Raising a lower bound a few operators at a time: two C–C σ bonds of methyloxirane with its C1–C2 bond stretched to 2.25 Å, with one electron added

Methyloxirane (C₃H₆O, SMILES CC1CO1, with its heavy atoms numbered from the left), with its C1–C2 bond stretched from 1.51 to 2.25 Å. Bond lengths in Å: C2–C3 1.46. We keep 4 electrons in 4 atom-centred combinations of RHF/6-31G* orbitals, and freeze the other 28. They are 1 = sp(C2→C3), 2 = sp(C3→C2), 3 = sp(C1→C2), 4 = sp(C2→C1).

Let a_p and b_p remove an up and a down electron from orbital p, and E_pq = a_p†a_q + b_p†b_q. Then H = Σ h_pq E_pq + ½ Σ (pq|rs) (E_pq E_rs − δ_qr E_ps) is defined by these rounded integrals, with h_pq = h_qp and (pq|rs) = (qp|rs) = (rs|pq). Any others are set to zero. That can drop small repulsion integrals. With that and the rounding, this H is only a model of the active space. Energies are in millihartree.
h11 = −1757, h22 = −1472, h33 = −1203, h44 = −1693, h12 = −424, h13 = −10, h14 = −112, h23 = −11, h24 = −7, h34 = −142
(11|11) = 782, (11|22) = 473, (11|33) = 263, (11|44) = 583, (22|22) = 767, (22|33) = 195, (22|44) = 339, (33|33) = 625, (33|44) = 338, (44|44) = 684
(12|12) = 15, (14|14) = 53, (24|24) = 5, (34|34) = 9
(11|12) = 23, (11|13) = 5, (11|14) = 25, (11|23) = −2, (11|34) = −16, (22|12) = 20, (22|13) = 5, (22|14) = 12, (22|23) = −6, (22|24) = −27, (22|34) = −6, (33|13) = −5, (33|14) = 10, (33|23) = 2, (33|24) = 9, (33|34) = −3, (44|12) = −5, (44|14) = 21, (44|24) = 17, (44|34) = −3
(12|14) = 5, (12|24) = −2, (13|14) = −3, (14|24) = −3

Here we add one electron, and keep the same orbitals and geometry.

E₀ is the lowest energy of this finite-basis H for N↑ = 3 up and N↓ = 2 down electrons. Write u_p = a_p†a_p and d_p = b_p†b_p for the occupations. ⟨H⟩ is linear in the moments, the expectation values of normal-ordered products, which make up the reduced density matrices (RDMs). As H is real, we can take the state to be real, so that a product and its adjoint have the same moment. Minimizing ⟨H⟩ over all values of the moments that meet a chosen set of necessary conditions is a semidefinite program, and gives a lower bound (the variational 2-RDM method, or bootstrap).

The N-representability conditions that we impose are:
- Sum rules: ⟨(N↑ − 3)X⟩ = ⟨(N↓ − 2)X⟩ = 0, where X is 1, a_p†a_q or b_p†b_q.
- Products of occupations have the moments of some probability distribution over determinants. Any other moment has the box bounds ±0.5.
- The square O†O has ⟨O†O⟩ ≥ 0 for every real combination O of the operators in a chosen basis, so that their moment matrix ⟨A†B⟩ is positive semidefinite. It has a block for each way of changing N↑ and N↓: a†a (with b†b and 1), a†b, b†a, aa, ba, bb, a†a†, a†b†, b†b†, a, b, a† and b†. Complete blocks give the P (pair), Q (hole pair) and G (particle–hole) conditions.

This H is small enough to diagonalize, so we do that first. To make a trial state, we take the main kets of the exact lowest state, and optimize and round their amplitudes. This trial state, which we don't normalize, gives an upper bound. In its kets, pq creates the singlet pair a_p†b_q† + a_q†b_p†, pp creates a_p†b_p†, and a lone p creates a_p†.
ψ = 200|22 44 3⟩ + 192|12 44 3⟩ − 186|12 33 4⟩ − 167|22 33 4⟩ − 136|11 33 4⟩ + 129|11 44 3⟩ + 22|11 33 2⟩ − 18|22 33 1⟩ − 12|11 24 3⟩ − 12|22 34 1⟩ + 11|11 34 2⟩ − 9|11 22 3⟩ + 9|14 22 3⟩ − 9|14 33 2⟩ − 9|22 44 1⟩ + 7|11 44 2⟩ + 3|33 44 2⟩
Its energy is U ≈ −4600.497, and its correlation energy, counted from the determinant of its most occupied natural orbitals, is 16.0. The orbitals hold 0.87, 1.14, 1.46 and 1.53 electrons. By the gap we mean U minus the lower bound, and by a gain or loss a rise or fall of the lower bound. We also solve with complete blocks beforehand, and use that bound and E₀ to judge our progress and decide when to stop.

We start with the operators that come nearest to annihilating ψ, those whose ⟨A†A⟩ in ψ is under 0.5 times its average over all states with this number and spin:
Block a†a: a3†a1, a3†a2, a3†a4, a4†a1, a4†a2, a4†a3
Block a†b: a3†b1, a3†b2, a3†b3, a3†b4, a4†b1, a4†b2, a4†b3, a4†b4
Block b†a: b2†a1
Block aa: a2a1
Block ba: b1a1
Block bb: b2b1, b4b3
Block a†b†: a3†b1†, a3†b2†, a3†b3†, a3†b4†, a4†b1†, a4†b2†, a4†b3†, a4†b4†
Block b†b†: b1†b2†, b3†b4†
Block a†: a3†, a4†
The bound is then −5435.

At each step we look for single operators or small groups that would rule out the current minimizer, and shortlist them, mainly by cheap estimates that use ψ. We try each candidate by solving again, and keep the one that raises the bound most per operator. Those that we show or work through are picked afterwards: the winner, and a sample that favours large gains and violations. Choices are made before rounding, and ties or very near ties are broken arbitrarily. Gains, losses and computed bounds follow from the rounded gaps, so a very small gain or loss shows as zero. Moments, matrix entries, weights and other diagnostics are each rounded from unrounded values, so they can disagree in the last digits, or show as zero when small. Numbers are computed in floating point unless they are called proved. Proved bounds are rounded outwards, and the windows between them come from the printed numbers, as do percentages. By the minimizer we mean the optimal moments, taken near their analytic centre if they aren't unique.

In tables, O combines the new operators, and perhaps some already in the basis, so that its square has a negative average at the minimizer.

Steps 1 to 5, showing only what we keep:
step | gap | add | O | ⟨O†O⟩ | in ψ | gain
1 | 835 | a1†b1† | a1†b1† + 0.8 a4†b1† | −1.3 | 0.23 | 76
2 | 759 | a1†b1 | a1†b1 − a4†b2 | −1.0 | 0.34 | 101
3 | 658 | a2†b2 | a2†b2 + a4†b1 | −1.0 | 0.37 | 59
4 | 599 | a2†b4 | a2†b2 + a2†b4 | −1.4 | 0.50 | 60
5 | 539 | a1†b4 | a1†b4 + 0.7 a2†b2 + 0.7 a4†b2 | −1.3 | 0.49 | 55

The dual solution is a certificate: it writes ⟨H⟩ as the bound plus nonnegative terms, such as weighted squares. A term's slack is its value in ψ, so the slacks add up to the gap and show where the bound, or ψ, falls short. In a tight certificate, an operator's square can therefore have a large weight only if the operator nearly annihilates ψ. A certificate's split into squares isn't unique, so squares that we quote in different places can come from different splits.

Step 6. The gap is 484. We try 30 candidates, and show 9.
(a) The minimizer has ⟨d1a2†a3⟩ = 0.5 (0.01 in ψ; coefficient −4 in ⟨H⟩, counting every term with this moment), ⟨d1⟩ = 0.07 (0.43 in ψ), ⟨u2d1⟩ = 0.07 and ⟨u3d1⟩ = 0.07. For O = a2†b1 + a3†b1,
⟨O†O⟩ = [⟨d1⟩ − ⟨u2d1⟩] + [⟨d1⟩ − ⟨u3d1⟩] − 2⟨d1a2†a3⟩ = 0.00 + 0.00 − 1.00 = −1.00, against 0.12 in ψ.
Adding a2†b1 would constrain ⟨b1†b4⟩, ⟨b1†b2⟩, ⟨a1†b1†b4a2⟩, ⟨d1a2†a3⟩ and 4 more, whose box-bound terms have slack 23 + 9 + 5 + 4 + 8 = 49. It gains 51.
(b) The minimizer has ⟨d2⟩ = 0.04 (0.57 in ψ) and ⟨b1†b2⟩ = 0.5. For O = b1 − b2,
⟨O†O⟩ = ⟨d1⟩ + ⟨d2⟩ − 2⟨b1†b2⟩ = 0.07 + 0.04 − 1.00 = −0.89, against 0.030 in ψ.
Adding b1 and b2 would constrain ⟨b1†b2⟩, whose box-bound term has slack 9. They gain 82.
Gains from other candidates: a1†b2 → 22; b3†a3 and b4†a3 → 93; b2a2 → 15; b1a3 and b2a3 → 89; b1a4 and b2a4 → 91; b4b1 → 16; a2†b1† and a2†b4† → 63.
We keep a2†b1, which moves an electron from sp(C2→C3) to sp(C3→C2) and flips its spin. The new certificate has a2†b1 in the square of a2†b1 − 0.23 a2†b4 + 0.05 a3†b1 − 0.03 a1†b4 + …, with weight 179, and its cross terms with a2†b1 supply −84 of the coefficient −224 of ⟨b1†b4⟩ in ⟨H⟩.

Step 7. The gap is 433. We try 29 candidates, and show 9.
Terms with most slack, taking at most one from each block: the square of a1†b1 − 0.82 a2†b1 − 0.77 a2†b2 − 0.39 a1†b4 + … with weight 65 has 104; the square of a1†b1† + 0.3 a4†b1† + 0.23 a4†b4† − 0.19 a3†b4† + … with weight 214 has 56.
The off-diagonal moments that lower the minimizer's energy most, relative to ψ, are ⟨a3†a4⟩ = 0.39 (0.00 in ψ; coefficient −284 in ⟨H⟩), ⟨b1†b4⟩ = 0.23 (0.02 in ψ; coefficient −224 in ⟨H⟩), ⟨a1†b4†b1a4⟩ = −0.27 (−0.01 in ψ; coefficient 106 in ⟨H⟩) and ⟨a1†b1†b2a2⟩ = −0.5 (0.20 in ψ; coefficient 30 in ⟨H⟩).
The minimizer has ⟨d3b2†b4⟩ = −0.5 (0.00 in ψ; coefficient 18 in ⟨H⟩), ⟨d2d3⟩ = 0.01 (0.26 in ψ) and ⟨d3d4⟩ = 0.77. For O = b3b2 − 0.5 b4b3,
⟨O†O⟩ = ⟨d2d3⟩ + 0.25⟨d3d4⟩ + ⟨d3b2†b4⟩ = 0.01 + 0.19 − 0.50 = −0.30, against 0.26 in ψ.
Adding b3b2 gains 1.
Other candidates:
add | O | ⟨O†O⟩ | in ψ | gain
a1†b2 | a1†b2 − a2†b1 | −1.0 | 0.82 | 134
a2†b3 | a2†b3 − a2†b4 | −1.0 | <0.01 | 21
b2a1, b1a2, b2a2 | b2a2 − 0.8 b2a1 − 0.6 b1a2 | −1.3 | 0.05 | 104
b3b1 | b2b1 − b3b1 | −1.0 | 0.23 | 5
a2†b1† | a1†b1† + a2†b1† | −1.0 | <0.01 | 151
b1†b4† | b1†b4† − 0.5 b1†b2† | −0.30 | 0.26 | 1
a1†, a2† | a2† + 0.8 a1† | −0.67 | 0.018 | 92
a2† | a2† + 0.5 a3† | −0.17 | 0.41 | 8
We keep a2†b1†, which puts a pair into sp(C2→C3) and sp(C3→C2). The operator a2†b1† + 0.9 a1†b1† puts an electron into the bonding combination of sp(C3→C2) and sp(C2→C3), φ2 + 0.9φ1 (where φ_p is orbital p), which already holds 0.99 up electrons. So its square averages to only 0.0058 in ψ, against 0.29 for a2†b1† alone. The new certificate has a2†b1† in the square of a1†b1† + 0.9 a2†b1† + 0.29 a4†b4† + 0.04 a4†b2† + …, with weight 429, and its cross terms with a2†b1† supply −772 of the coefficient −848 of ⟨a1†a2⟩ in ⟨H⟩.

Step 8. The gap is 281.6. We try 29 candidates, and show 9.
Slack in each block or other part of the certificate, leaving out any that rounds to zero: box bounds 147, determinants 88, a†b 40, a†b† 7.
Terms with most slack: the square of a1†b1 + 0.46 a2†b1 − 0.46 a1†b4 − 0.33 a4†b2 + … with weight 156 has 29; 410⟨u1u3u4d1d4⟩ has 28; 318⟨u1u3u4d1d3⟩ has 24.
Off the diagonal, the energy is lowered most by ⟨b1†b4⟩ = 0.5 (0.02 in ψ; coefficient −224 in ⟨H⟩), ⟨a1†b1†b2a2⟩ = −0.5 (0.20 in ψ; coefficient 30 in ⟨H⟩) and ⟨d2a1†a2⟩ = −0.11 (0.28 in ψ; coefficient 40 in ⟨H⟩).
The minimizer has ⟨d3a1†a4⟩ = 0.5 (0.03 in ψ; coefficient 20 in ⟨H⟩), ⟨d3⟩ = 0.00 (0.46 in ψ), ⟨u1⟩ = 0.51 and ⟨u1u4⟩ = 0.47. For O = a4†a1 − d3,
⟨O†O⟩ = [⟨u1⟩ − ⟨u1u4⟩] + ⟨d3⟩ − 2⟨d3a1†a4⟩ = 0.04 + 0.00 − 1.00 = −0.96, against 0.41 in ψ.
Adding d3 would constrain ⟨d3a1†a4⟩, whose box-bound term has slack 2. It gains 29.0.
Other candidates:
add | O | ⟨O†O⟩ | in ψ | gain
a1†b2 | a1†b2 − 0.9 a2†b1 − 0.8 a1†b1 | −1.5 | 0.20 | 72.5
b1†a2, b2†a2 | b2†a1 − 0.9 b2†a2 − 0.8 b1†a2 | −2.2 | 0.11 | 55.9
b1†a2, b4†a1 | b2†a1 − 0.8 b1†a2 − 0.7 b4†a1 | −1.2 | 0.73 | 25.7
b2†a2 | b2†a1 − 0.8 b2†a2 | −0.76 | 0.011 | 19.3
b1a2, b2a2 | b2a2 + 0.9 b1a1 − 0.8 b1a2 | −1.4 | 0.20 | 46.0
a1†b2†, a2†b2† | a2†b2† + 0.9 a1†b2† + 0.8 a1†b1† | −2.2 | 0.10 | 139.6
a1†b3† | a3†b3† − 0.6 a1†b3† | −0.39 | 0.10 | 10.8
a2†b2† | a2†b2† + 0.8 a1†b1† | −0.65 | 0.64 | 30.8
We keep a1†b2, which moves an electron from sp(C3→C2) to sp(C2→C3) and flips its spin. The operator a1†b2 − 1.2 a1†b1 takes an electron from the antibonding combination of sp(C3→C2) and sp(C2→C3), φ2 − 1.2φ1, which holds only 0.010 down electrons. So its square averages to only 0.013 in ψ, against 0.28 for a1†b2 alone. The new certificate has a1†b2 in the square of a1†b1 − 0.95 a1†b2 + 0.23 a2†b2 + 0.17 a2†b1 + …, with weight 91, and its cross terms with a1†b2 supply −174 of the coefficient −848 of ⟨b1†b2⟩ in ⟨H⟩.

Step 9. The gap is 209.1. We try 30 candidates, and show 10.
Off the diagonal, the energy is lowered most by ⟨b1†b4⟩ = 0.5 (0.02 in ψ; coefficient −224 in ⟨H⟩), ⟨u2b2†b4⟩ = 0.30 (0.00 in ψ; coefficient −54 in ⟨H⟩), ⟨b1†b2⟩ = 0.5 (0.486 in ψ; coefficient −848 in ⟨H⟩) and ⟨b2†b3⟩ = 0.5 (−0.01 in ψ; coefficient −22 in ⟨H⟩).
The minimizer has ⟨d3⟩ = 0.00 (0.46 in ψ), ⟨u2b3†b4⟩ = 0 (0.28 in ψ; coefficient −12 in ⟨H⟩), ⟨u2d4⟩ = 0.56 (0.32 in ψ), ⟨d4⟩ = 0.74, ⟨u2d3⟩ = 0.00 and ⟨b3†b4⟩ = 0.5. For O = a2†b3 − 0.8 a2†b4,
⟨O†O⟩ = [⟨d3⟩ − ⟨u2d3⟩] + 0.64[⟨d4⟩ − ⟨u2d4⟩] − 1.6[⟨b3†b4⟩ − ⟨u2b3†b4⟩] = 0.00 + 0.12 − 0.80 = −0.68, against 0.009 in ψ.
Adding a2†b3 gains 19.3.
Other candidates:
add | O | ⟨O†O⟩ | in ψ | gain
d3 | a4†a2 + d3 | −0.53 | 0.42 | 12.9
a1†b3 | a1†b3 − 0.8 a1†b2 | −0.68 | 0.43 | 17.5
b1†a2 | b2†a1 + 0.6 b1†a2 | −0.16 | 0.012 | 11.5
b1†a2, b4†a2 | b4†a2 + 0.8 b1†a2 | −0.55 | 0.41 | 34.1
b3b1 | b3b1 + b4b3 | −1.0 | 0.20 | 6.0
a1†b4† | a1†b4† + 0.8 a1†b1† | −0.57 | 0.40 | 37.3
a2†b2† | a2†b2† + 0.7 a2†b1† | −0.27 | <0.001 | 68.8
b1†b4† | b1†b2† − b1†b4† | −0.60 | 0.26 | 5.6
b2†b4† | b1†b2† − b2†b4† | −1.0 | 0.20 | 6.0
We keep a2†b2†, which puts a pair into sp(C3→C2). To see why a2†b2† and a1†b1† go together, note that a2†b2†|11 44 3⟩ = a1†b1†|22 44 3⟩. These kets have amplitudes 129 and 200 in ψ, so they cancel in a2†b2† − 0.65 a1†b1†. Its square averages to 0.0031 in ψ, against 0.14 for a2†b2† alone. The new certificate has a2†b2† in the square of a2†b2† − 0.33 a1†b1† + 0.24 a2†b1† − 0.15 a3†b1† + …, with weight 362, and its cross terms with a2†b2† supply −174 of the coefficient −848 of ⟨b1†b2⟩ in ⟨H⟩.

Step 10. The gap is 140.3. We try 29 candidates, and show 12.
Slack by part: box bounds 63, determinants 39, a†b 33, a†b† 5.
(a) The minimizer has ⟨b1†b4⟩ = 0.43 (0.02 in ψ; coefficient −224 in ⟨H⟩) and ⟨a1†b4†b2a2⟩ = 0.22 (0.00 in ψ; coefficient −4 in ⟨H⟩). For A = a1†b4†, B = a1†b1† and C = a2†b2†,
⟨A†A⟩ = 1 − ⟨u1⟩ − ⟨d4⟩ + ⟨u1d4⟩ = 0.14
⟨A†B⟩ = −⟨b1†b4⟩ + ⟨u1b1†b4⟩ = −0.38, ⟨B†B⟩ = 1 − ⟨u1⟩ − ⟨d1⟩ + ⟨u1d1⟩ = 0.29
⟨A†C⟩ = ⟨a1†b4†b2a2⟩ = 0.22, ⟨B†C⟩ = ⟨a1†b1†b2a2⟩ = 0.16, ⟨C†C⟩ = 1 − ⟨u2⟩ − ⟨d2⟩ + ⟨u2d2⟩ = 0.09
So O = A + 0.8B − 0.8C has ⟨O†O⟩ = −0.78, against 0.25 in ψ.
Adding a1†b4† gains 37.5.
(b) The minimizer has ⟨d2a1†a2⟩ = 0.05 (0.28 in ψ; coefficient 40 in ⟨H⟩), ⟨d2⟩ = 0.73 (0.57 in ψ), ⟨u1⟩ = 0.39, ⟨u2⟩ = 0.62, ⟨u1d2⟩ = 0.30, ⟨u2d2⟩ = 0.43 and ⟨a1†a2⟩ = 0.45. For O = a2†b2† + 0.9 a1†b2†,
⟨O†O⟩ = [1 − ⟨u2⟩ − ⟨d2⟩ + ⟨u2d2⟩] + 0.81[1 − ⟨u1⟩ − ⟨d2⟩ + ⟨u1d2⟩] + 1.8[⟨d2a1†a2⟩ − ⟨a1†a2⟩] = 0.08 + 0.15 − 0.72 = −0.49, against 0.010 in ψ.
Adding a1†b2† would constrain ⟨b1†b2⟩, whose box-bound term has slack 5. It gains 6.9.
(c) The minimizer has ⟨b1†b3⟩ = 0.5 (0.01 in ψ; coefficient −20 in ⟨H⟩), ⟨d1⟩ = 0.44, ⟨d3⟩ = 0.22, ⟨d1d2⟩ = 0.17, ⟨d2d3⟩ = 0.13 and ⟨d2b1†b3⟩ = 0. For O = b1†b2† − 0.8 b2†b3†,
⟨O†O⟩ = [1 − ⟨d1⟩ − ⟨d2⟩ + ⟨d1d2⟩] + 0.64[1 − ⟨d2⟩ − ⟨d3⟩ + ⟨d2d3⟩] − 1.6[⟨b1†b3⟩ − ⟨d2b1†b3⟩] = 0.00 + 0.12 − 0.80 = −0.68, against 0.14 in ψ.
Adding b2†b3† would constrain ⟨b1†b3⟩, whose box-bound term has slack 5. It gains 13.9.
Gains from other candidates: b2†a2 → 2.9; b3a1 → 0.0; b3b1 → 5.4; b4b1 → 13.9; b3b2 → 1.3; a1†b2† and a1†b4† → 51.7; a1†b3† → 0.4; a2†b4† → 9.0; b2†b4† → 5.4.
We keep a1†b4†, which puts a pair into sp(C2→C3) and sp(C2→C1).

Step 11. The gap is 102.8. We try 29 candidates, and show 10.
(a) The minimizer has ⟨d4b1†b3⟩ = 0.5 (0.00 in ψ; coefficient 0 in ⟨H⟩), ⟨d1d4⟩ = 0.00 and ⟨d3d4⟩ = 0.00. For O = b4b1 − b4b3,
⟨O†O⟩ = ⟨d1d4⟩ + ⟨d3d4⟩ − 2⟨d4b1†b3⟩ = 0.00 + 0.00 − 1.00 = −1.00, against 0.22 in ψ.
Adding b4b1 would constrain ⟨d1b2†b4⟩ and ⟨d4b1†b3⟩, whose box-bound terms have slack 12 + 5 = 17. It gains 16.3.
(b) The minimizer has ⟨d2⟩ = 0.92 (0.57 in ψ), ⟨d2a1†a2⟩ = 0.02 (0.28 in ψ; coefficient 40 in ⟨H⟩), ⟨u1⟩ = 0.43, ⟨u2⟩ = 0.57, ⟨u1d2⟩ = 0.35, ⟨u2d2⟩ = 0.57 and ⟨a1†a2⟩ = 0.46. For O = a1†b2† + 0.9 a2†b2†,
⟨O†O⟩ = [1 − ⟨u1⟩ − ⟨d2⟩ + ⟨u1d2⟩] + 0.81[1 − ⟨u2⟩ − ⟨d2⟩ + ⟨u2d2⟩] + 1.8[⟨d2a1†a2⟩ − ⟨a1†a2⟩] = 0.00 + 0.06 − 0.79 = −0.73, against 0.036 in ψ.
Adding a1†b2† would constrain ⟨b1†b2⟩, whose box-bound term has slack 6. It gains 14.2.
Gains from other candidates: a1†b3 → 4.4; b1†a3 and b2†a3 → 13.2; b1†a4 and b2†a4 → 13.2; b3b1 and b4b1 → 27.7; b3b2 → 10.0; a1†b3† → 0.1; a2†b4† → 0.1; b2†b3† → 16.3.
We keep b4b1, which takes a pair from sp(C2→C3) and sp(C2→C1). The new certificate has b4b1 in the square of b4b1 − 0.5 b2b1 − 0.18 b4b3, with weight 28.

Step 12. The gap is 86.5. We try 29 candidates, and show 7.
Slack by part: box bounds 44, determinants 29, a†b 3, bb 7, a†b† 4.
Off the diagonal, the energy is lowered most by ⟨b1†b4⟩ = 0.11 (0.02 in ψ; coefficient −224 in ⟨H⟩), ⟨b1†b2⟩ = 0.5 (0.486 in ψ; coefficient −848 in ⟨H⟩) and ⟨d2b1†b4⟩ = −0.39 (0.02 in ψ; coefficient 28 in ⟨H⟩).
The minimizer has ⟨u1b3†b4⟩ = 0.5 (0.22 in ψ; coefficient −32 in ⟨H⟩), ⟨u1⟩ = 0.43, ⟨u1d3⟩ = 0.13 and ⟨u1d4⟩ = 0.26. For O = b4†a1 + 0.9 b3†a1,
⟨O†O⟩ = [⟨u1⟩ − ⟨u1d4⟩] + 0.81[⟨u1⟩ − ⟨u1d3⟩] − 1.8⟨u1b3†b4⟩ = 0.17 + 0.24 − 0.90 = −0.49, against 0.004 in ψ.
Adding b3†a1 and b4†a1 would constrain ⟨u1b3†b4⟩, whose box-bound term has slack 6. They gain 5.4, though neither helps alone.
Other candidates:
add | O | ⟨O†O⟩ | in ψ | gain
a1†b3, a2†b3 | a2†b3 + 0.8 a1†b3 − 0.7 a2†b4 | −1.1 | 0.06 | 45.6
b3b1 | b4b3 + 0.9 b3b1 | −0.83 | 0.16 | 11.4
a1†b2† | a1†b2† + a2†b2† | −0.61 | 0.023 | 16.3
a1†b3† | a1†b1† + 0.8 a2†b1† + 0.4 a1†b3† | −0.10 | 0.062 | 0.1
b1†b4† | b1†b4† + 0.8 b3†b4† | −0.59 | 0.23 | 4.7
b2†b4† | b1†b2† − 0.9 b2†b4† | −0.83 | 0.16 | 5.5
We keep a1†b3 and a2†b3. The operator a1†b3 − 0.9 a1†b4 takes an electron from the antibonding combination of sp(C1→C2) and sp(C2→C1), φ3 − 0.9φ4, which holds only 0.002 down electrons. So its square averages to only 0.0008 in ψ, against 0.24 for a1†b3 alone. The new certificate has a1†b3 in the square of a1†b3 − 0.77 a1†b4 − 0.69 a4†b1 + 0.36 a3†b1 + …, with weight 208.

Step 13. The gap is 40.9. We try 21 candidates, and show 9.
Slack by part: box bounds 11.6, determinants 17.9, a†a 0.1, a†b 3.1, bb 7.2, a†b† 1.0.
Terms with most slack: 97⟨u2u3u4d2d3⟩ has 11; the square of b4b1 − 0.45 b2b1 − 0.16 b4b3 with weight 31 has 7; 97⟨u1u3u4d1d4⟩ has 7.
Off the diagonal, the energy is lowered most by ⟨b1†b4⟩ = 0.13 (0.02 in ψ; coefficient −224 in ⟨H⟩), ⟨b1†b2⟩ = 0.5 (0.486 in ψ; coefficient −848 in ⟨H⟩) and ⟨d2b1†b4⟩ = −0.37 (0.02 in ψ; coefficient 28 in ⟨H⟩).
The minimizer has ⟨d1b2†b3⟩ = 0.5 (−0.01 in ψ; coefficient −4 in ⟨H⟩), ⟨d1⟩ = 0.43, ⟨d2⟩ = 0.60, ⟨d3⟩ = 0.47, ⟨d1d2⟩ = 0.03, ⟨d1d3⟩ = 0.39 and ⟨b2†b3⟩ = 0.14. For O = b1†b2† − 0.5 b1†b3†,
⟨O†O⟩ = [1 − ⟨d1⟩ − ⟨d2⟩ + ⟨d1d2⟩] + 0.25[1 − ⟨d1⟩ − ⟨d3⟩ + ⟨d1d3⟩] − [⟨d1b2†b3⟩ − ⟨b2†b3⟩] = 0.00 + 0.12 − 0.36 = −0.24, against 0.078 in ψ.
Adding b1†b3† gains 3.3.
Other candidates:
add | O | ⟨O†O⟩ | in ψ | gain
d1, b1†b3, b4†b3 | b1†b3 + 0.9 b4†b3 − 0.7 d1 | −1.1 | 0.55 | 6.1
b1†b3, b4†b3 | b1†b3 + 0.7 b4†b3 | −0.40 | 0.48 | 2.6
b3b1 | b3b1 − 0.9 b4b1 + 0.9 b4b3 | −1.4 | <0.01 | 11.5
b4b2 | b4b1 − 0.6 b4b2 | −0.42 | 0.022 | 5.0
a1†b2† | a1†b2† + 0.9 a1†b1† | −0.053 | 0.0036 | 3.3
a2†b3† | a2†b2† + a2†b3† − 0.8 a1†b1† − 0.7 a1†b4† | −0.37 | 0.027 | 3.5
a2†b4† | a2†b2† − 0.8 a1†b1† + 0.5 a2†b4† | −0.074 | 0.055 | 2.6
b2†b4† | b1†b2† − 0.7 b2†b4† | −0.51 | 0.10 | 5.5
We keep b3b1, which takes a pair from sp(C2→C3) and sp(C1→C2). The operator b3b1 − 0.9 b4b1 takes an electron from the antibonding combination of sp(C1→C2) and sp(C2→C1), φ3 − 0.9φ4, which holds only 0.002 down electrons. So its square averages to only 0.0018 in ψ, against 0.21 for b3b1 alone. The new certificate has b3b1 in the square of b4b1 − 0.57 b4b3 − 0.35 b3b1 + 0.29 b2b1, with weight 20, and its cross terms with b3b1 supply −14 of the coefficient −26 of ⟨d1b3†b4⟩ in ⟨H⟩.

If a square averages to −v at the minimizer, forcing it up to zero should raise the bound by about kv²/2, where k is its stiffness. A new operator often gains more than that, since it allows other squares too. One extra solve gives the stiffness of every square: 1/k = gᵀ(∇²Φ)⁻¹g, where g is the gradient of that average with respect to the independent moments, and Φ = −μ Σ log det is the interior-point solver's barrier, summed over the blocks and scalar inequalities, at the central path's point with μ = gap/200. These estimates can be a poor guide, so we leave them out at steps where box bounds account for much of the gap.

Step 14. The gap is 29.42. We try 17 candidates, and show 10.
Off the diagonal, the energy is lowered most by ⟨b1†b4⟩ = 0.13 (0.02 in ψ; coefficient −224 in ⟨H⟩), ⟨b1†b2⟩ = 0.5 (0.486 in ψ; coefficient −848 in ⟨H⟩), ⟨b2†b3⟩ = 0.14 (−0.01 in ψ; coefficient −22 in ⟨H⟩) and ⟨b1†b3⟩ = 0.17 (0.01 in ψ; coefficient −20 in ⟨H⟩).
The minimizer has ⟨b2†b4⟩ = 0.08 (−0.01 in ψ; coefficient −14 in ⟨H⟩) and ⟨a1†b1†b4a2⟩ = 0.09 (0.01 in ψ; coefficient 10 in ⟨H⟩). For A = a2†b2†, B = a1†b1† and C = a2†b4†,
⟨A†A⟩ = 1 − ⟨u2⟩ − ⟨d2⟩ + ⟨u2d2⟩ = 0.149
⟨A†B⟩ = ⟨a1†b1†b2a2⟩ = 0.199, ⟨B†B⟩ = 1 − ⟨u1⟩ − ⟨d1⟩ + ⟨u1d1⟩ = 0.28
⟨A†C⟩ = −⟨b2†b4⟩ + ⟨u2b2†b4⟩ = −0.066, ⟨B†C⟩ = ⟨a1†b1†b4a2⟩ = 0.09, ⟨C†C⟩ = 1 − ⟨u2⟩ − ⟨d4⟩ + ⟨u2d4⟩ = 0.22
So O = A − 0.8B + 0.5C has ⟨O†O⟩ = −0.073, against 0.055 in ψ.
Adding a2†b4† would give the enlarged matrix the lowest eigenvalue −0.065, whose eigenvector's square has stiffness 2000, which suggests a gain of 4.2. It gains 2.80.
Other candidates:
add | lowest eigenvector of the enlarged matrix | eigenvalue −v | eigenvector's square in ψ | k | kv²/2 | gain
b1†b3, b1†b4 | 0.9 b1†b3 − 0.5 b1†b4 + … | −0.16 | 0.023 | 600 | 7.7 | 12.73
b4b2 | 0.8 b4b1 − 0.5 b4b2 − 0.2 b2b1 − 0.07 b3b1 + … | −0.32 | 0.006 | 85 | 4.4 | 2.54
a1†b2† | 0.8 a1†b2† + 0.6 a1†b1† − 0.2 a2†b1† + 0.2 a1†b4† + … | −0.042 | 0.0073 | 3100 | 2.7 | 3.47
a1†b2†, a2†b3† | 0.6 a2†b3† − 0.5 a1†b2† − 0.4 a1†b1† − 0.4 a1†b4† + … | −0.19 | 0.010 | 270 | 4.9 | 3.82
a1†b2†, a2†b3†, a2†b4† | 0.5 a2†b3† − 0.5 a1†b2† + 0.4 a2†b4† − 0.4 a1†b1† + … | −0.27 | 0.001 | 170 | 6.2 | 3.90
a2†b3† | 0.6 a2†b2† + 0.6 a2†b3† − 0.4 a1†b4† − 0.3 a1†b1† + … | −0.12 | 0.013 | 520 | 3.7 | 3.33
b1†b3†, b1†b4† | 0.8 b1†b4† + 0.4 b1†b3† + 0.4 b3†b4† + 0.3 b1†b2† | −0.21 | 0.031 | 210 | 4.6 | 15.38
b1†b3†, b2†b3† | 0.8 b2†b3† + 0.5 b1†b3† − 0.2 b3†b4† + 0.05 b1†b2† | −0.32 | 0.011 | 150 | 7.7 | 2.54
b1†b4† | 0.7 b3†b4† + 0.7 b1†b4† + 0.3 b1†b2† | −0.13 | 0.10 | 260 | 2.2 | 1.82
We keep b1†b3† and b1†b4†. The operator b1†b3† + 1.1 b1†b4† puts an electron into the bonding combination of sp(C1→C2) and sp(C2→C1), φ3 + 1.1φ4, which already holds 1.00 down electrons. So its square averages to only 0.0018 in ψ, against 0.32 for b1†b3† alone. The new certificate has b1†b3† in the square of b1†b4† + 0.74 b1†b3† + 0.07 b3†b4† + …, with weight 150, and its cross terms with b1†b3† supply −223 of the coefficient −284 of ⟨b3†b4⟩ in ⟨H⟩.

Step 15. The gap is 14.04. We try 30 candidates, and show 10.
Terms with most slack: the square of a4†b1 − 0.72 a1†b3 + 0.66 a2†b4 − 0.56 a2†b3 + … with weight 131 has 3.5; the square of b4b1 − 0.72 b3b1 − 0.72 b4b3 − 0.09 b2b1 with weight 122 has 2.8; the square of b1†b4† + 0.69 b1†b3† − 0.32 b1†b2† + 0.24 b3†b4† with weight 128 has 1.7.
add | eigenvector | −v | in ψ | k | kv²/2 | gain
b1†b3, b1†b4, b2†b4 | 0.7 b2†b4 + 0.6 b1†b4 − 0.3 b1†b3 + … | −0.32 | 0.018 | 2.6 | 0.13 | 1.08
b1†b4, b2†b4 | 0.8 b2†b4 + 0.6 b1†b4 + … | −0.26 | 0.004 | 230 | 7.8 | 1.08
b1†a2, b3†a1, b4†a1 | 0.6 b2†a1 + 0.5 b3†a1 + 0.5 b4†a1 + 0.4 b1†a2 | −0.14 | 0.004 | 850 | 8.3 | 3.47
b3b2 | 0.9 b2b1 + 0.3 b3b2 − 0.2 b3b1 − 0.1 b4b1 + … | −0.020 | 0.0011 | 57 | 0.01 | 0.41
b4b2 | 0.7 b4b1 − 0.6 b4b2 − 0.3 b2b1 − 0.2 b3b1 + … | −0.33 | 0.008 | 9.0 | 0.49 | 2.41
a1†b2† | 0.7 a1†b2† + 0.6 a1†b1† − 0.2 a2†b1† + 0.1 a1†b4† + … | −0.045 | 0.0039 | 2700 | 2.7 | 3.73
a1†b2†, a2†b3†, a2†b4† | 0.5 a2†b3† − 0.5 a1†b2† + 0.4 a2†b4† − 0.4 a1†b1† + … | −0.22 | 0.001 | 330 | 8.0 | 4.30
a1†b3† | 0.7 a2†b2† − 0.5 a1†b1† − 0.4 a1†b4† − 0.3 a1†b3† + … | −0.013 | 0.0017 | 6600 | 0.56 | 1.33
a2†b3† | 0.6 a2†b2† + 0.6 a2†b3† − 0.4 a1†b4† − 0.3 a1†b1† + … | −0.094 | 0.011 | 1400 | 6.2 | 4.15
b2†b3† | 0.7 b2†b3† + 0.6 b1†b3† + 0.3 b1†b4† − 0.2 b3†b4† + … | −0.34 | 0.013 | 3.9 | 0.23 | 2.41
We keep a2†b3†, which puts a pair into sp(C3→C2) and sp(C1→C2). Note that a2†b3†|12 44 3⟩ = −a1†b4†|22 33 4⟩. These kets have amplitudes 192 and −167 in ψ, so they cancel in a2†b3† − 1.1 a1†b4†. Its square averages to 0.019 in ψ, against 0.22 for a2†b3† alone. The new certificate has a2†b3† in the square of a4†b1† − 0.73 a4†b2† + 0.73 a1†b1† − 0.58 a2†b3† + 0.52 a1†b4† + …, with weight 108.

Step 16. The gap is 9.89. We try 31 candidates, and show 5.
Terms with most slack: the square of a1†b3 + 0.91 a2†b3 − 0.24 a2†b1 − 0.23 a2†b4 + … with weight 168 has 2.3; the square of b4b1 − 0.82 b3b1 − 0.03 b2b1 − 0.03 b4b3 with weight 169 has 1.8.
Off the diagonal, the energy is lowered most by ⟨d4b1†b2⟩ = 0.5 (0.26 in ψ; coefficient −4 in ⟨H⟩).
add | eigenvector | −v | in ψ | k | kv²/2 | gain
b1†b2, b2†b1, d4 | 0.7 d4 − 0.6 b2†b1 − 0.5 b1†b2 − 0.03 a4†a2 + … | −0.20 | 0.14 | 160 | 3.2 | 0.71
b1†b4, b2†b3, b2†b4 | 0.8 b2†b4 + 0.6 b1†b4 − 0.3 b2†b3 + … | −0.29 | 0.014 | 3.5 | 0.15 | 1.03
b1†b4, b2†b4 | 0.8 b2†b4 + 0.6 b1†b4 + … | −0.24 | 0.004 | 310 | 8.9 | 1.01
b4b2 | 0.8 b4b1 − 0.6 b4b2 − 0.3 b3b1 + … | −0.29 | 0.013 | 3.5 | 0.15 | 1.02
b2†b3† | 0.7 b2†b3† + 0.6 b1†b3† + 0.3 b1†b4† + … | −0.31 | 0.017 | 1.8 | 0.09 | 1.02
We keep b4b2, which takes a pair from sp(C3→C2) and sp(C2→C1).

Step 17. The gap is 8.87. We try 48 candidates, and show 7.
Gains from some candidates: the constant → 0.00; a1†a3 → 0.01; u3 → 0.00; b3b2 → 0.12; a1†b3† → 0.12; a2†b4† → 0.12; b2†b3† → 0.00.
A larger group can help where its members can't. So when progress is slow, we may also add many of a block's operators at once, and repeatedly drop those that the certificate needs least. Of the groups along the way that are small enough for one step (never over 14) and keep over 15% of the gain that the pruning starts with, we take the one that gains most per operator. Blocks that are hardly violated or lack fewer than four operators are left out. A dash means that the operators added gain too little to be worth pruning, or that pruning left no such group.
block | lowest eigenvalue if complete | missing operators | gain from all | group left by pruning | its gain | per operator
a†a | −0.14 | 27 | 8.76 | a1†a2, u2, d1, b2†b1, d4 | 6.31 | 1.26
b†a | −0.0040 | 15 | 0.10 | – | – | –
a†a† | −0.0032 | 6 | 0.04 | – | – | –
We keep a1†a2, u2, d1, b2†b1 and d4.

Steps 18 to 26, showing only what we keep:
step | gap | add | O | ⟨O†O⟩ | in ψ | gain
18 | 2.562 | a2†b4† | a2†b2† − 0.9 a2†b3† − 0.9 a2†b4† − 0.6 a1†b1† | −0.028 | 0.0029 | 0.335
19 | 2.227 | a1†b3† | a1†b3† + a1†b4† − 0.9 a2†b4† − 0.7 a2†b3† − 0.1 a2†b1† | −0.0063 | 0.0012 | 0.232
20 | 1.995 | b1†b2 | d1 − 0.87 u2 + 0.76 b2†b1 − 0.6 a1†a2 − 0.18 b1†b2 + 0.14 d4 | −0.00038 | 0.0024 | 0.195
21 | 1.800 | a2†a1 | a3†a1 + 0.3 a4†a1 + 0.12 a2†a1 − 0.1 u2 + 0.09 d1 − 0.06 b1†b2 | −0.00011 | 0.00013 | 0.289
22 | 1.511 | u4 | a3†a2 − 0.5 a3†a4 − 0.2 a4†a1 + 0.16 u2 − 0.14 u4 + 0.07 a1†a2 | −0.00032 | 0.00030 | 0.259
23 | 1.252 | b1†b3 | (no short one found with round coefficients and a sizeable violation) | – | – | 0.240
24 | 1.012 | u1 | u2 − 0.9 a2†a1 + 0.8 a1†a2 − 0.7 u1 − 0.3 d1 − 0.13 d4 | −0.0014 | 0.0011 | 0.176
25 | 0.836 | b4†b3 | b4†b3 + 0.7 b2†b1 − 0.7 d4 − 0.4 u4 | −0.22 | 0.10 | 0.207
26 | 0.629 | a1†b2† | a1†b2† + a1†b3† − a2†b1† + 0.7 a1†b4† − 0.5 a2†b4† | −0.0035 | 0.00081 | 0.087

With 32 operators added, the bound is −4601.039 and the gap is 0.542. We stop here to keep the program small.

To judge what completing one block would gain, we can add up kv²/2 over the negative eigenvectors that it would have at the last minimizer:
block | lowest eigenvalue | Σ kv²/2 | gain
a†a | −0.0023 | 0.009 | 0.448
b†a | 0 | 0 | 0.000
aa | 0.0017 | 0 | 0.000
ba | 0 | 0 | 0.000
bb | −0.0012 | 0.025 | 0.055
a†a† | −0.00043 | <0.001 | 0.051
b†b† | −0.0012 | 0.025 | 0.055
Completing every block, which gives all of P, Q and G, would leave a gap of 0.089. Adding the T1 and T2 conditions as well, ⟨O†O + OO†⟩ ≥ 0 for every cubic O, would leave 0.049.

To see which of the first 18 choices still matter, we take each out of the final basis in turn:
operators | gain when added | loss if removed now
a1†b1† | 76 | 0.039
a1†b1 | 101 | 0.076
a2†b2 | 59 | 0.038
a2†b4 | 60 | 0.017
a1†b4 | 55 | 0.040
a2†b1 | 51 | 0.021
a2†b1† | 151 | 0.187
a1†b2 | 72.5 | 0.100
a2†b2† | 68.8 | 0.370
a1†b4† | 37.5 | 0.040
b4b1 | 16.3 | 0.047
a1†b3, a2†b3 | 45.6 | 0.158
b3b1 | 11.5 | 0.263
b1†b3†, b1†b4† | 15.38 | 0.162
a2†b3† | 4.15 | 0.003
b4b2 | 1.02 | 0.031
a1†a2, u2, d1, b2†b1, d4 | 6.31 | 8.07
a2†b4† | 0.335 | 0.007

The sum-of-squares certificate for the conditions that we chose, rounded to rational numbers and verified in exact arithmetic, proves E₀ ≥ −4601.040. These are some of its main squares:
weight | operator | slack
327 | u2 − 0.81 d1 − 0.8 a2†a1 + 0.55 a1†a2 + … | 0.13
286 | a2†b2† + 0.76 a2†b1† + 0.37 a4†b3† + 0.25 a1†b1† + … | 0.02
252 | a1†b1 − 0.69 a1†b2 − 0.31 a4†b4 + 0.23 a2†b2 + … | 0.01
171 | a1†b3† + 0.73 a1†b4† + 0.37 a4†b2† + 0.34 a2†b3† + … | 0.01
158 | a1†b2† + 0.65 a1†b1† + 0.55 a4†b4† − 0.36 a2†b1† + … | 0.003
112 | a3†a2 + 0.82 d1 + 0.5 b2†b1 − 0.4 b1†b2 + … | 0.06

With the trial state, we have proved −4601.040 ≤ E₀ ≤ −4600.497, a window of 0.543, or 3.4% of ψ's correlation energy. Our earlier diagonalization gave E₀ ≈ −4600.546, so the lower bound is off by 0.494 and the upper by 0.049.